Bottom of the lowest band, from local energies, in an orthorhombic lattice with space group Pnma

A particle in the infinite continuum has H = −∇² + V, where

V = −2.5 C₁ + 4 C₂ − 3 C₃
C₁ = sin y sin z
C₂ = sin x sin y cos z
C₃ = sin 2x sin y

The coordinates are the phases bᵢ·r of the cell's reciprocal basis, so ∇² = ∂x² + 1.5∂y² + 2∂z², with energies in units of ħ²b₁²/2m. Reciprocal vectors G = (h, j, l) have integer entries, and |G|² = h² + 1.5j² + 2l². Bound the least energy E₀, which is measured from V's mean.

Bounds are rounded outwards (lower ones down, upper ones up). Percentages come from the printed numbers.

Term by term V ≥ −(2.5×1 + 4×1 + 3×1) = −9.5, and subdividing the cell proves V ≥ v = −6.95. To improve on E₀ ≥ −6.95, write H = (∇ + ∇S)†·(∇ + ∇S) + ε, with S real and periodic. Here ε = V + ∇²S − |∇S|² is the local energy of exp(−S). The first term is nonnegative and annihilates exp(−S), so min ε ≤ E₀ ≤ max ε (Barta).

Build S from C₁, C₂ and C₃. Each symmetrized wave C below has −∇²C = tC, so its coefficient in ∇Cᵢ·∇Cⱼ is that in CᵢCⱼ times (tᵢ + tⱼ − t)/2.

wave | t | size at most
C₁ | 3.5 | 1
C₂ | 4.5 | 1
C₃ | 5.5 | 1
C₄ = cos x cos z | 3 | 1
C₅ = cos 2x | 4 | 1
C₆ = sin 2x sin z | 6 | 1
C₇ = cos 2y | 6 | 1
C₈ = cos 2z | 8 | 1
C₉ = cos x cos 2y cos z | 9 | 1
C₁₀ = sin x sin 2z | 9 | 1
C₁₁ = cos 2x cos 2y | 10 | 1
C₁₂ = cos 3x cos z | 11 | 1
C₁₃ = sin 2x cos 2y sin z | 12 | 1
C₁₄ = cos 2x cos 2z | 12 | 1
C₁₅ = cos 2y cos 2z | 14 | 1
C₁₆ = sin x cos 2y sin 2z | 15 | 1
C₁₇ = cos 4x | 16 | 1
C₁₈ = cos 3x cos 2y cos z | 17 | 1
C₁₉ = cos 2x cos 2y cos 2z | 18 | 1
C₂₀ = cos 4x cos 2y | 22 | 1

C₁² = 1/4 − (1/4) C₇ − (1/4) C₈ + (1/4) C₁₅, so |∇C₁|² = 7/8 − (1/8) C₇ + (1/8) C₈ − (7/8) C₁₅
C₁C₂ = (1/4) C₁₀ − (1/4) C₁₆, so ∇C₁·∇C₂ = −(1/8) C₁₀ + (7/8) C₁₆
C₁C₃ = (1/2) C₆ − (1/2) C₁₃, so ∇C₁·∇C₃ = (3/4) C₆ + (3/4) C₁₃
C₂² = 1/8 − (1/8) C₅ − (1/8) C₇ + (1/8) C₈ + (1/8) C₁₁ − (1/8) C₁₄ − (1/8) C₁₅ + (1/8) C₁₉, so |∇C₂|² = 9/16 − (5/16) C₅ − (3/16) C₇ + (1/16) C₈ − (1/16) C₁₁ + (3/16) C₁₄ + (5/16) C₁₅ − (9/16) C₁₉
C₂C₃ = (1/4) C₄ − (1/4) C₉ − (1/4) C₁₂ + (1/4) C₁₈, so ∇C₂·∇C₃ = (7/8) C₄ − (1/8) C₉ + (1/8) C₁₂ − (7/8) C₁₈
C₃² = 1/4 − (1/4) C₇ − (1/4) C₁₇ + (1/4) C₂₀, so |∇C₃|² = 11/8 − (5/8) C₇ + (5/8) C₁₇ − (11/8) C₂₀

For S = s₁C₁ + s₂C₂ + s₃C₃, ε has mean −0.875 s₁² − 0.5625 s₂² − 1.375 s₃², and its terms include C₁ times −2.5 − 3.5 s₁, C₂ times 4 − 4.5 s₂ and C₃ times −3 − 5.5 s₃.

The coefficients −5/7, 8/9 and −6/11 would make ∇²S cancel V. Tuned for a term-by-term estimate, S = −0.53 C₁ + 0.88 C₂ − 0.044 C₃ gives
ε = −0.6840495 − 0.645 C₁ + 0.04 C₂ − 2.758 C₃ + 0.06776 C₄ + 0.242 C₅ − 0.03498 C₆ + 0.1815225 C₇ − 0.0835125 C₈ − 0.00968 C₉ − 0.1166 C₁₀ + 0.0484 C₁₁ + 0.00968 C₁₂ − 0.03498 C₁₃ − 0.1452 C₁₄ + 0.0037875 C₁₅ + 0.8162 C₁₆ − 0.00121 C₁₇ − 0.06776 C₁₈ + 0.4356 C₁₉ + 0.002662 C₂₀.
The waves add up to at most 5.745 in size, so E₀ ≥ −6.43.

Tuned for the true minimum, S = −0.42 C₁ + 0.51 C₂ − 0.4 C₃ gives
ε = −0.52065625 − 1.03 C₁ + 1.705 C₂ − 0.8 C₃ + 0.357 C₄ + 0.08128125 C₅ − 0.252 C₆ + 0.17081875 C₇ − 0.03830625 C₈ − 0.051 C₉ − 0.05355 C₁₀ + 0.01625625 C₁₁ + 0.051 C₁₂ − 0.252 C₁₃ − 0.04876875 C₁₄ + 0.07306875 C₁₅ + 0.37485 C₁₆ − 0.1 C₁₇ − 0.357 C₁₈ + 0.14630625 C₁₉ + 0.22 C₂₀.
At (π/2, π/2, π), ε ≈ −2.70, and subdivision proves −2.77 ≤ ε ≤ 2.5 everywhere.

Since min ε is concave in S, it can be maximized numerically, and then proved by subdivision. The listed waves join S in order of their terms' sizes in the last ε above. The shortfall is measured from the upper end of −1.397 ≤ E₀ ≤ −1.396, which Ritz's method and a Schur complement give in 567 fully symmetric functions (the ground state is positive, so it has that symmetry).

waves in S | rounded coefficients of C₁, C₂, C₃ | E₀ ≥ | relative shortfall | time
C₁, C₂ and C₃ | −0.42, 0.51, −0.40 | −2.77 | 98% | 64 ms
+ C₄, C₁₆ | −0.57, 0.67, −0.36 | −2.34 | 68% | 0.2 s
+ C₆, C₁₃, C₁₈ | −0.57, 0.76, −0.41 | −2.26 | 62% | 0.3 s
+ C₅, C₇, C₁₇, C₁₉, C₂₀ | −0.55, 0.74, −0.46 | −1.81 | 30% | 2.1 s
+ C₈, C₉, C₁₀, C₁₁, C₁₂, C₁₄, C₁₅ | −0.57, 0.78, −0.47 | −1.77 | 27% | 0.5 s
+ 20 more from the previous row's ε | −0.63, 0.82, −0.51 | −1.55 | 11% | 1.2 s

The dual of the first row minimizes the energy over densities subject only to the uncertainty relation ⟨−∇²⟩ ≥ (49/16) ⟨C₁⟩²/⟨7/8 − (1/8) C₇ + (1/8) C₈ − (7/8) C₁₅⟩ and those for other mixtures of C₁, C₂ and C₃. These means are uncertified:

mean of | relaxed density | ground state
C₁ | 0.35 | 0.33
C₂ | −0.35 | −0.25
C₃ | 0.60 | 0.34
−∇² | 1.3 | 1.4

Second-order perturbation theory gives −2.5²×(1/4)/3.5 − 4²×(1/8)/4.5 − 3²×(1/4)/5.5 ≈ −1.300, which is provably too high, by about 6.9% of |E₀|.